Weighted clusters for the spin-1/2 Heisenberg model on a 2/5-depleted square lattice, J = (1, 1, 1, 1)

Spins 1/2 sit on an infinite square lattice with 2/5 of its sites removed. Its 2D cell has six sites (A1, A2, B, C1, C2, D), and C2(0,−1) is C2 shifted by (0,−1) cells. Each cell's seven bonds form four symmetry classes:
class 1, J₁ = 1: A1–B, A2–B (making three-site paths)
class 2, J₂ = 1: C1–C2(0,−1) (making dimers)
class 3, J₃ = 1: A1–C1, A2–C2 (making dimers)
class 4, J₄ = 1: A1–D(−1,0), A2–D (making three-site paths)
H = Σ J Sᵢ·Sⱼ counts each bond once, with ħ = 1. Bound the ground-state energy per site, e.

Bounds are rounded outwards (lower ones down, upper ones up). Unless stated otherwise, gaps and percentages come from the printed numbers.

Let c₁, c₂, c₃, c₄ be the means of ⟨S·S⟩ over each class. Then e = (1/3)c₁ + (1/6)c₂ + (1/3)c₃ + (1/3)c₄. Adding angular momenta shows c₁ + c₄ ≥ −1 on a two-arm star (A1, B, D(−1,0)), c₂ + c₃ ≥ −1 on a two-arm star (C1, A1, C2(0,−1)) and c₁ + c₃ + c₄ ≥ −5/4 on a three-arm star (A1, B, C1, D(−1,0)). Multiplying by 1/6, 1/6 and 1/6 and summing gives e ≥ −0.5417.

Any state bounds e from above. These repeat a unit along the given cell vectors, perhaps with commuting or disjoint gates on top, so that interval arithmetic can evaluate them on the infinite lattice.
optimized unit | repeated by | e ≤
twelve unentangled spins | (1,0) (0,2) | −0.2916
twelve spins with 14 commuting gates exp(−iθSᶻSᶻ), one a bond, in local axes | (1,0) (0,2) | −0.4376
one 16-site and one 8-site cluster | (2,0) (1,−2) | −0.4340
one 14-site and one 10-site cluster joined by six 4-site gates | (2,0) (0,2) | −0.4601

For Anderson's cluster bound, spread one cell's total couplings, 2 for c₁, 1 for c₂, 2 for c₃ and 2 for c₄, over the matching terms in a cluster, to make an operator W. Averaged over its symmetry copies, ⟨W⟩ = 6e in the ground state, so e ≥ λ/6 for its lowest eigenvalue λ. The weights can be tuned, and other terms added with weights that cancel over equivalent places, since neither changes that average. These are five of 46 clusters tried with tuned weights, each the best trade-off of bound and simplicity in its size range, except V, picked as a weaker contrast:
I, A1 with its three neighbours and three further sites: A1, B, C1, D(−1,0), C2(0,−1), A2(−1,0), A2
II, A1 with its three neighbours and five further sites: A1, B, C1, D(−1,0), C2(0,−1), A2(−1,0), A2, A2(0,−1), B(−1,0)
III, A1 with its three neighbours and seven further sites: A1, B, C1, D(−1,0), C2(0,−1), A2(−1,0), A2, A2(0,−1), B(−1,0), C2, D
IV, A1 with its three neighbours and nine further sites: A1, B, C1, D(−1,0), C2(0,−1), A2(−1,0), A2, A2(0,−1), B(−1,0), C2, D, C2(−1,0), C1(−1,1)
V, D with its two neighbours and ten further sites: D, A2, A1(1,0), B, B(1,0), C2, C1(1,0), A1, A2(1,0), C1(0,1), C2(1,−1), C1, C2(1,0)

The table has certified lower bounds on e, with the number of free weights in brackets. The gap is from a row's best bound to the best trial state's energy, relative to that energy's magnitude, 0.4601.
cluster | sites | bonds by class | equal weights | tuned weights | added pair terms | added four-site terms | gap | seconds
I | 7 | 2+1+1+2 | −0.5506 | −0.4990 (2) | none free | none free | 8.5% | <0.1
II | 9 | 3+1+2+2 | −0.5355 | −0.4908 (4) | −0.4874 (7) | −0.4871 (13) | 5.9% | 0.2
III | 11 | 3+1+3+3 | −0.5047 | −0.4840 (6) | −0.4790 (15) | not run | 4.1% | 0.6
IV | 13 | 3+2+4+3 | −0.5013 | −0.4802 (8) | −0.4762 (27) | not run | 3.5% | 5
V | 13 | 4+2+4+2 | −0.5285 | −0.4885 (2) | −0.4874 (4) | not run | 5.9% | 1
On IV, tuned weights close 51% of the gap from −0.5013 and added pair terms 9.7%. The 11 sites of III beat the 13 of V by 0.0084.

Number the sites of IV from 1 to 13. Each row's terms share its weight evenly.
for | terms | equal weight | mean in a ground state of that W | tuned weight
c₁ | 1–2 | 2/3 | −0.415 | 1.1
c₁ | 2–7 | 2/3 | −0.347 | 0.6
c₁ | 6–9 | 2/3 | −0.572 | 0.3
c₂ | 3–5 | 0.5 | −0.399 | 0.9
c₂ | 12–13 | 0.5 | −0.703 | 0.1
c₃ | 1–3 | 0.5 | −0.315 | 1.2
c₃ | 5–8 | 0.5 | −0.575 | 0.3
c₃ | 6–12 | 0.5 | −0.193 | 0.3
c₃ | 7–10 | 0.5 | −0.363 | 0.2
c₄ | 1–4 | 2/3 | −0.418 | 1.1
c₄ | 4–6 | 2/3 | −0.348 | 0.6
c₄ | 7–11 | 2/3 | −0.500 | 0.3
Equal weights let c₃ be −0.575 on 5–8 but −0.193 on the equivalent 6–12. Tuning gives these two terms the weights 0.30 and 0.30, and both means become −0.318 in a mixture of the tuned W's lowest states. For total Sᶻ = 1/2, 3/2, 5/2, 7/2, 9/2, W's lowest levels are −2.8819, −2.8819, −2.8133, −2.3440, −1.5634, and no other sector goes below the least of them. With these rounded weights, interval Cholesky factorization proves W ≥ −2.8820, so e ≥ −0.4804. The table's −0.4802 comes from a separate certificate, with the weights tuned to seven decimals.

That optimum still tells apart operators that the lattice makes equivalent. Added terms equalize the sets (a), (b) and (c) in turn, each the best of up to four tried, using five of the 19 further free weights.
set | added terms | mean just before its turn | weight
(a) | S·S on 3–4 | 0.167 | −0.096
(a) | S·S on 4–12 | 0.164 | −0.088
(a) | S·S on 10–11 | 0.246 | 0.184
(b) | S·S on 2–3 | 0.166 | −0.157
(b) | S·S on 2–10 | 0.171 | −0.006
(b) | S·S on 9–12 | 0.216 | 0.163
(c) | S·S on 2–13 | −0.161 | −0.04
(c) | S·S on 5–9 | −0.126 | 0.04
The twelve earlier weights are now 0.981, 0.664, 0.355, 0.963, 0.037, 0.992, 0.348, 0.327, 0.333, 0.99, 0.623, 0.387. With this rounding, W ≥ −2.8644, so e ≥ −0.4774, a gain of 0.003. With unrounded weights, the three steps bring 67%, 29% and 4% of the gain. The table's −0.4762 comes from a separate certificate, with all 27 free weights tuned to seven decimals.

The best lower bound is the table's entry for IV with added pair terms, whose certificate isn't printed. So −0.4762 ≤ e ≤ −0.4601, which is 0.1685 to 0.1846 below the unentangled state's −0.2916. Quantum Monte Carlo on 840 sites at temperature 1/40 gives an uncertified −0.4662 ± 0.0001, 62% of the way from the lower bound to the upper.
uncertified mean | optimum of cluster IV | best trial state | difference × coefficient in e
c₁ | −0.4148 | −0.3957 | 0.0064
c₂ | −0.5821 | −0.5507 | 0.0052
c₃ | −0.3084 | −0.3165 | −0.0027
c₄ | −0.4143 | −0.3931 | 0.0071
The last column adds up to 0.0160, which differs from cluster IV's gap of 0.0161 owing to rounding.

Retuning cluster IV, without added terms, at other values of J₂ gives these bounds, beside its uncertified means:
J₂ | e ≥ | c₁ | c₂ | c₃ | c₄
0.25 | −0.4174 | −0.38 | −0.40 | −0.44 | −0.38
0.5 | −0.4357 | −0.40 | −0.48 | −0.40 | −0.39
0.75 | −0.4569 | −0.41 | −0.54 | −0.36 | −0.40
1.25 | −0.5050 | −0.43 | −0.61 | −0.28 | −0.42
1.5 | −0.5310 | −0.43 | −0.64 | −0.26 | −0.43
2 | −0.5857 | −0.44 | −0.67 | −0.21 | −0.44
Used as a trial state at another J₂, the original ground state has energy e + ((1/6)c₂)(J₂ − 1), which can't be below that row's bound. Since e ≤ −0.4601, J₂ = 0.25 gives c₂ ≤ (−0.4174 + 0.4601)/(−0.125) ≤ −0.341.